Glauber dynamics of the Ising ferromagnet in a field on the cubic lattice with a site on every edge

Every site of the cubic lattice with a site on every edge (each corner site has 6 neighbours; each edge site has 2 neighbours) has a spin + or −. A configuration's weight has a factor 2 per bond with equal spins and 3 per +. At rate 1 each site is redrawn given the rest. Bound the generator's least nonzero decay rate Δ, for all large periodic systems whose sides are multiples of 6 cells.

All bounds and ranges are rounded outwards (lower limits down, upper ones up). The percentage width comes from the printed bounds.

Dobrushin's bound. A one-site difference between two coupled copies heals at rate 1. It spreads to a neighbour no faster than its influence, the total variation by which it changes that neighbour's law. So Δ ≥ 1 − Σ influence. Throughout, outside neighbours are treated as independent, even if shared or adjacent, which only adds cases. A site's law, as one neighbour (the partner) changes, with one row for each value of its odds:
other neighbours | odds +:− without the partner | P(+) if the partner is +, − | influence
corner site:
+++++ | 96:1 | 192/193, 48/49 | 144/9457
++++− | 24:1 | 48/49, 12/13 | 36/637
+++−− | 6:1 | 12/13, 3/4 | 9/52
++−−− | 3:2 | 3/4, 3/7 | 9/28
+−−−− | 3:8 | 3/7, 3/19 | 36/133
−−−−− | 3:32 | 3/19, 3/67 | 144/1273
edge site:
+ | 6:1 | 12/13, 3/4 | 9/52
− | 3:2 | 3/4, 3/7 | 9/28
Here weighting corner and edge sites 7:4 multiplies each term by the neighbour's weight over the site's, and 1 − max((24/7)·9/28, (7/2)·9/28) is −1/8, so it fails.

Pairs. Minus the generator is a sum H of projectors hₓ = 1 − (conditional average over site x), which commute unless adjacent, so H² ≥ H + Σ{h,h′} over bonds. Also {h,h′} ≥ −c(th + h′/t) for any t > 0, with c the two sites' maximal correlation given the rest. The largest distinct values:
their odds without each other | joint weights | c²
3:2, 3:2 | [[9,3], [3,4]] | 27²/(12·7·12·7) = 81/784
So the largest c equals the largest influence, and this gains nothing on Dobrushin.

The coefficient of h may depend on the other sites, which h leaves alone. An exact check shows {h,h′} + ah + a′h′ ≥ 0 with these a, listed by the site's odds without its partner, for partner +, −:
corner site: 96:1 → 0.135, −0.08; 24:1 → 0.179, −0.076; 6:1 → 0.241, −0.024; 3:2 → 0.295, 0.082; 3:8 → 0.242, 0.141; 3:32 → 0.109, 0.135
edge site: 6:1 → 0.405, 0.165; 3:2 → 0.646, 0.405
Over its bonds, a site's a add up, for example, to −0.08 + 5·0.179 = 0.815 amid +++++− (corner); −2·0.076 + 4·0.241 = 0.812 amid ++++−− (corner); −3·0.024 + 3·0.295 = 0.813 amid +++−−− (corner); 4·0.082 + 2·0.242 = 0.812 amid ++−−−− (corner); 2·0.405 = 0.81 amid ++ (edge); 0.165 + 0.646 = 0.811 amid +− (edge); 2·0.405 = 0.81 amid −− (edge). The largest possible sum is 0.815, so Δ ≥ 0.185.

Clusters. A semidefinite program shares the products in H² among the bonds and the connected sets of k sites, so that each set's Σb{h,h′} + Σah is ≥ 0 for every boundary. Then Δ ≥ 1 − Σa, summed over the sets that contain a site.
k | shapes | boundary cases | Δ ≥ (each a constant) | Δ ≥ (each a depends on the neighbours) | unknowns in the latter | seconds
2 | 1 | 12 | fails (≈ −0.11) | 0.190 | 16 | 0.02
3 | 2 | 48 | 0.0567 | 0.307 | 54 | 0.1
4 | 2 | 88 | 0.0622 | 0.349 | 84 | 0.6
5 | 4 | 259 | 0.0742 | 0.400 | 158 | 10
Without the positive products of non-neighbours, k = 5 gives 0.224.

Upper bound. Δ ≤ ⟨H²⟩/⟨H⟩ for any test function. Take Σεₓuₓ, with u = 1, −1 on +, − and ε of one sign, of size 2:1 on corner and edge sites. With dₓ = hₓuₓ, the ratio is 1 + 2Σ_bonds Re(ε*ε′)⟨dd′⟩/Σ_sites |ε|²⟨d²⟩. Each average lies between its extremes over all boundary conditions of a surrounding patch:
patch | ⟨d²⟩ corner | ⟨d²⟩ edge | ⟨dd′⟩ | Δ ≤
8 sites (0.02 s) | 0.065 to 0.296 | 0.295 to 0.723 | −0.0902 to −0.0113 | 0.920
10 sites (0.02 s) | 0.065 to 0.282 | 0.296 to 0.585 | −0.0737 to −0.0114 | 0.906
14 sites (0.04 s) | 0.065 to 0.256 | 0.3 to 0.372 | −0.0472 to −0.0115 | 0.872
20 sites (0.5 s) | 0.066 to 0.209 | 0.3 to 0.363 | −0.0422 to −0.0116 | 0.856
Per cell, the last is 1 + (−24·0.0116)/(4·0.209 + 3·0.363). So 0.400 ≤ Δ ≤ 0.856, a width of 53% of the upper bound.